At which order in the interaction does each density-matrix bound fail? 2-hydroxybutadiene (C₄H₆O), (8e, 7o)

The model geometry is planar Cs, with these bond lengths in Å: C1–C2 1.33; C2–C3 1.46; C3–O 1.36; C3–C4 1.33; C1–H1 1.08; C1–H2 1.08; C2–H3 1.08; O–H4 0.96; C4–H5 1.07; C4–H6 1.08. Angles: C3–C2–C1 124°, C4–C3–C2 122°, O–C3–C2 115°, H3–C2–C1 121°, H1–C1–C2 121°, H2–C1–C2 122°, H5–C4–C3 121°, H6–C4–C3 122°, H4–O–C3 109°. Dihedrals: C4–C3–C2–C1 180°, C3–C2–C1–H1 0°, H5–C4–C3–C2 0°, H4–O–C3–C2 180°. H is the Coulomb Hamiltonian of 8 electrons in the 7 active orbitals of a ¹A′ CASSCF/cc-pVDZ solution, with 15 inner orbitals (15 a′) kept full. The orbitals listed are the canonical Hartree–Fock orbitals of this H. This finite model is defined by its integrals in double precision, and its lower bounds say nothing about the continuum.

Orbitals (Cs labels; main atomic weights):
1 (a′): σ(C3–O); O 2p 62%, C3 2p 27%
2 (a″): π(C3–O); O 2p 71%, C3 2p 21%
3 (a″): π(C1–C2, C2–C3); C2 2p 37%, C1 2p 25%, C3/C4 2p 20%
4 (a″): mixed π; C4 2p 44%, C1 2p 24%, C3 2p 15%
5 (a″): π*(C1–C2, C3–C4); C1 2p 37%, C4 2p 24%, C2 2p 22%
6 (a″): π*(C–C); C3 2p 38%, C2 2p 27%, C4 2p 17%
7 (a′): σ*(C3–O); C3 2p 38%, O 2p 26%, C3 2s 19%

The determinant Φ with occupations |2222000⟩ lies at −229.8013 hartree. E is H's lowest singlet eigenvalue, in millihartree (mEh) from there, and −E will be called the correlation energy. Now let F be Φ's Fock operator and H(λ) = F + λ(H − F), with integrals again in double precision. E(λ) is its lowest singlet eigenvalue minus ⟨Φ|H(λ)|Φ⟩. How do the lower bounds on E(λ)/λ² depend on λ?

Energy bounds are rounded outwards (lower ones down, upper ones up). The gaps and percentages that follow come from the printed numbers.

⟨H⟩ is linear in the one- and two-electron density matrices (the moments), so its minimum under conditions that every state obeys is a lower bound, here certified in interval arithmetic. The minimizing moments are called the optimum. With annihilators a, occupations n = a†a and their total N, ⟨B†B⟩ ≥ 0 for any linear combination B of monomials aa (D), a†a† (Q) or a†a (G). For aaa (T1) or a†aa (T2), the three-electron terms cancel in ⟨B†B + BB†⟩ ≥ 0. The moments are spin-invariant, and obey the sum rules ⟨X(N − 8)⟩ = ⟨XS_z⟩ = 0 for X = 1 or a†a.

The orbital energies are −805, −582, −411, −317, 176, 362, 775 mEh. As λ → 0, E/λ² tends to the MP2 energy. In it, moving electrons i,j → a,b gives −c(x² + y² − xy)/Δ, with the repulsion integrals x = (i,a|j,b) and y = (i,b|j,a), the rise Δ in orbital energies, and c = 1, 2 or 4 orderings of the indices. The largest terms are:
1,1 → 7,7: (1,7|1,7) = 204, so −204²/3160 = −13.2
3,4 → 5,6: (3,5|4,6) = −55 and (3,6|4,5) = −45, so −4×(55² + 45² − 55×45)/1266 = −8.1
4,4 → 5,5: (4,5|4,5) = 77, so −77²/986 = −6.0
1,2 → 6,7: (1,6|2,7) = 11 and (1,7|2,6) = 63, so −4×(11² + 63² − 11×63)/2524 = −5.4
3,3 → 5,5: (3,5|3,5) = 67, so −67²/1174 = −3.8
4,4 → 6,6: (4,6|4,6) = 63, so −63²/1358 = −2.9
1,2 → 5,7: (1,5|2,7) = 6 and (1,7|2,5) = 40, so −4×(6² + 40² − 6×40)/2338 = −2.4
From unrounded integrals, all terms add up to −50.47 (uncertified).

Bounds on E/λ², from above by the numerically exact full-CI state Ψ, with each gap as a share of that correlation energy. Pauli caps each spin orbital at one electron, and – was not solved. At λ = 2, the lowest state is no longer one that resembles Φ.
λ | weight of Φ | upper | D+Pauli | DQ | DG | DQG | DQG+T1 | DQG+T1+T2
1/32 | 0.99997 | −51.037 | −94503 (185066%) | −160.7 (215%) | −55.16 (8.1%) | −52.998 (3.8%) | −51.309 (0.53%) | –
1/16 | 0.99987 | −51.620 | −47506 (91930%) | −160.6 (211%) | −55.79 (8.1%) | −53.597 (3.8%) | −51.883 (0.51%) | –
1/8 | 0.9995 | −52.8386 | −23992 (45306%) | −160.6 (204%) | −57.12 (8.1%) | −54.86 (3.8%) | −53.088 (0.47%) | −52.8389 (0.00057%)
1/4 | 0.9976 | −55.4997 | −12215 (21909%) | −161.2 (190%) | −60.12 (8.3%) | −57.61 (3.8%) | −55.739 (0.43%) | −55.5006 (0.0016%)
1/2 | 0.9877 | −61.9211 | −6305 (10082%) | −164.8 (166%) | −67.58 (9.1%) | −64.32 (3.9%) | −62.225 (0.49%) | −61.9266 (0.0089%)
1 | 0.909 | −81.6318 | −3347 (4000%) | −205.4 (152%) | −91.24 (12%) | −85.38 (4.6%) | −82.503 (1.1%) | −81.6996 (0.083%)
2 | 0.017 | −181.505 | −1965 (983%) | −665 (266%) | −213.9 (18%) | −189.92 (4.6%) | −184.91 (1.9%) | −182.680 (0.65%)
−1/2 | 0.9945 | −43.2175 | −8962 (20637%) | −192.6 (346%) | −47.35 (9.6%) | −45.188 (4.6%) | −43.747 (1.2%) | −43.2206 (0.0072%)
−1 | 0.982 | −38.4982 | −5232 (13490%) | −361 (838%) | −43.27 (12%) | −41.19 (7.0%) | −39.526 (2.7%) | −38.5160 (0.046%)
seconds at λ = 1 | – | – | 0.07 | 0.09 | 0.2 | 0.2 | 0.3 | 2.1

If a gap in E goes as λᵖ, then doubling λ multiplies the gap in E/λ² by 2ᵖ⁻².
conditions | λ | p
D+Pauli | 1/32 to 1/16 | 2 + log₂(47454.38/94451.963) = 1.0
DQ | 1/32 to 1/16 | 2 + log₂(108.98/109.663) = 2.0
DG | 1/32 to 1/16 | 2 + log₂(4.17/4.123) = 2.0
DQG | 1/32 to 1/16 | 2 + log₂(1.977/1.961) = 2.0
DQG+T1 | 1/32 to 1/16 | 2 + log₂(0.263/0.272) = 2.0
DQG+T1+T2 | 1/2 to 1 | 2 + log₂(0.0678/0.0055) = 5.6
To judge by these couplings: D+Pauli fails already at first order; DQ, DG, DQG and DQG+T1 get the second-order (MP2) term wrong; DQG+T1+T2 has an error that falls much faster than λ².

An eigenvalue is the least value of a condition's mean square over B with coefficients of norm 1. These are uncertified, like the moments below (– if above −10⁻⁵).
λ | 1/8 | 1/4 | 1/2 | 1 | 2 | −1/2 | −1
G at the DQ optimum | −0.0060 | −0.024 | −0.10 | −0.65 | −2.0 | −0.10 | −0.83
T1 at the DQG optimum | −0.00004 | −0.00019 | −0.00095 | −0.0064 | −0.063 | −0.00079 | −0.0029
T2 at the DQG optimum | −0.00010 | −0.00037 | −0.0017 | −0.0091 | −0.094 | −0.0018 | −0.0058

At λ = 1/4, the DQ optimum violates G, for example on orbitals 5 [π*(C1–C2, C3–C4)] and 6 [π*(C–C)]. Take B₁ = a†₆↑a₅↓ and B₂ = a†₅↑a₆↓.
rounded mean of | Ψ | DQ
B₁†B₁ = n₅↓(1−n₆↑) = n₅↓ − n₅↓n₆↑ | 0.0009 | 0.0003
B₂†B₂ = (1−n₅↑)n₆↓ = n₆↓ − n₅↑n₆↓ | 0.0004 | −0.0004
B₁†B₂ = a†₅↓a₆↑a†₅↑a₆↓ = −a†₅↑a†₅↓a₆↓a₆↑ | −0.0005 | −0.0017
The last column's −0.0004 for B₂ is already impossible, and the cross term makes it worse. For B = B₁ + B₂, ⟨B†B⟩ = 0.0003 − 0.0004 − 2×0.0017 = −0.0035, against 0.0003 in Ψ.

At λ = 1/4, the DQG optimum violates T1, for example on orbitals 4 [mixed π], 5 [π*(C1–C2, C3–C4)] and 6 [π*(C–C)]. Take B₁ = a₆↑a₅↓a₄↑ and B₂ = a₆↑a₅↑a₄↓ (braces are anticommutators).
rounded mean of | Ψ | DQG
{B₁†, B₁} = n₄↑n₅↓n₆↑ + (1−n₄↑)(1−n₅↓)(1−n₆↑) = 1 − n₄↑ − n₅↓ − n₆↑ + n₄↑n₅↓ + n₄↑n₆↑ + n₅↓n₆↑ | 0.00028 | 0.00008
{B₂†, B₂} = n₄↓n₅↑n₆↑ + (1−n₄↓)(1−n₅↑)(1−n₆↑) | 0.00002 | 0.00003
{B₁†, B₂} = [n₆↑ + (1−n₆↑)]a†₄↑a†₅↓a₅↑a₄↓ = a†₄↑a†₅↓a₅↑a₄↓ | 0.00006 | 0.00011
In the last column the cross term's size exceeds the Cauchy–Schwarz limit √(0.00008×0.00003) = 0.00005. For B = B₁ − B₂, ⟨B†B + BB†⟩ = 0.00008 + 0.00003 − 2×0.00011 = −0.00011, against 0.00018 in Ψ.

At λ = 1/4, the DQG optimum violates T2, for example on orbitals 3 [π(C1–C2, C2–C3)], 4 [mixed π] and 5 [π*(C1–C2, C3–C4)]. Take B₁ = a†₅↓a₅↑a₃↑ and B₂ = a†₄↓a₄↑a₃↑.
rounded mean of | Ψ | DQG
{B₁†, B₁} = n₃↑n₅↑(1−n₅↓) + (1−n₃↑)(1−n₅↑)n₅↓ = n₅↓ + n₃↑n₅↑ − n₃↑n₅↓ − n₅↑n₅↓ | 0.00033 | 0.00011
{B₂†, B₂} = n₃↑n₄↑(1−n₄↓) + (1−n₃↑)(1−n₄↑)n₄↓ | 0.00005 | 0.00000
{B₁†, B₂} = [n₃↑ + (1−n₃↑)]a†₄↓a†₅↑a₅↓a₄↑ = a†₄↓a†₅↑a₅↓a₄↑ | 0.00006 | 0.00011
In the last column B₂ has a mean square of about zero, which by Cauchy–Schwarz leaves no room for such a cross term. For B = B₁ − B₂, ⟨B†B + BB†⟩ = 0.00011 + 0.00000 − 2×0.00011 = −0.00011, against 0.00026 in Ψ.

At λ = 2, the DQ optimum violates G, for example on orbitals 3 [π(C1–C2, C2–C3)] and 7 [σ*(C3–O)]. For B = a†₃↑a₇↓, B†B = (1−n₃↑)n₇↓ = n₇↓ − n₃↑n₇↓ has the mean 0.032 in Ψ, but −0.466 in that optimum.

At λ = −1, the DG optimum violates Q, for example on orbitals 1 [σ(C3–O)], 4 [mixed π], 5 [π*(C1–C2, C3–C4)] and 7 [σ*(C3–O)]. Take B₁ = a†₇↑a†₇↓, B₂ = a†₁↑a†₁↓ and B₃ = a†₄↑a†₅↓.
rounded mean of | Ψ | DG
B₁†B₁ = (1−n₇↑)(1−n₇↓) = 1 − n₇↑ − n₇↓ + n₇↑n₇↓ | 0.9943 | 0.9933
B₂†B₂ = (1−n₁↑)(1−n₁↓) = 1 − n₁↑ − n₁↓ + n₁↑n₁↓ | 0.0026 | 0.0024
B₃†B₃ = (1−n₄↑)(1−n₅↓) = 1 − n₄↑ − n₅↓ + n₄↑n₅↓ | 0.0020 | 0.0006
B₁†B₂ = a₇↓a₇↑a†₁↑a†₁↓ = a†₁↑a†₁↓a₇↓a₇↑ | 0.0501 | 0.0534
B₁†B₃ = a₇↓a₇↑a†₄↑a†₅↓ = a†₄↑a†₅↓a₇↓a₇↑ | 0.0000 | 0.0001
B₂†B₃ = a₁↓a₁↑a†₄↑a†₅↓ = a†₄↑a†₅↓a₁↓a₁↑ | 0.0000 | 0.0018
For B = B₁ − 12B₂ + 9B₃, the last column gives ⟨B†B⟩ = 0.9933 + 144×0.0024 + 81×0.0006 − 24×0.0534 + 18×0.0001 − 216×0.0018 = −0.2811, against 0.3283 in Ψ.

The DQ gap is 13 times the DG gap with repulsion (λ = 1), and 68 times it with attraction (λ = −1).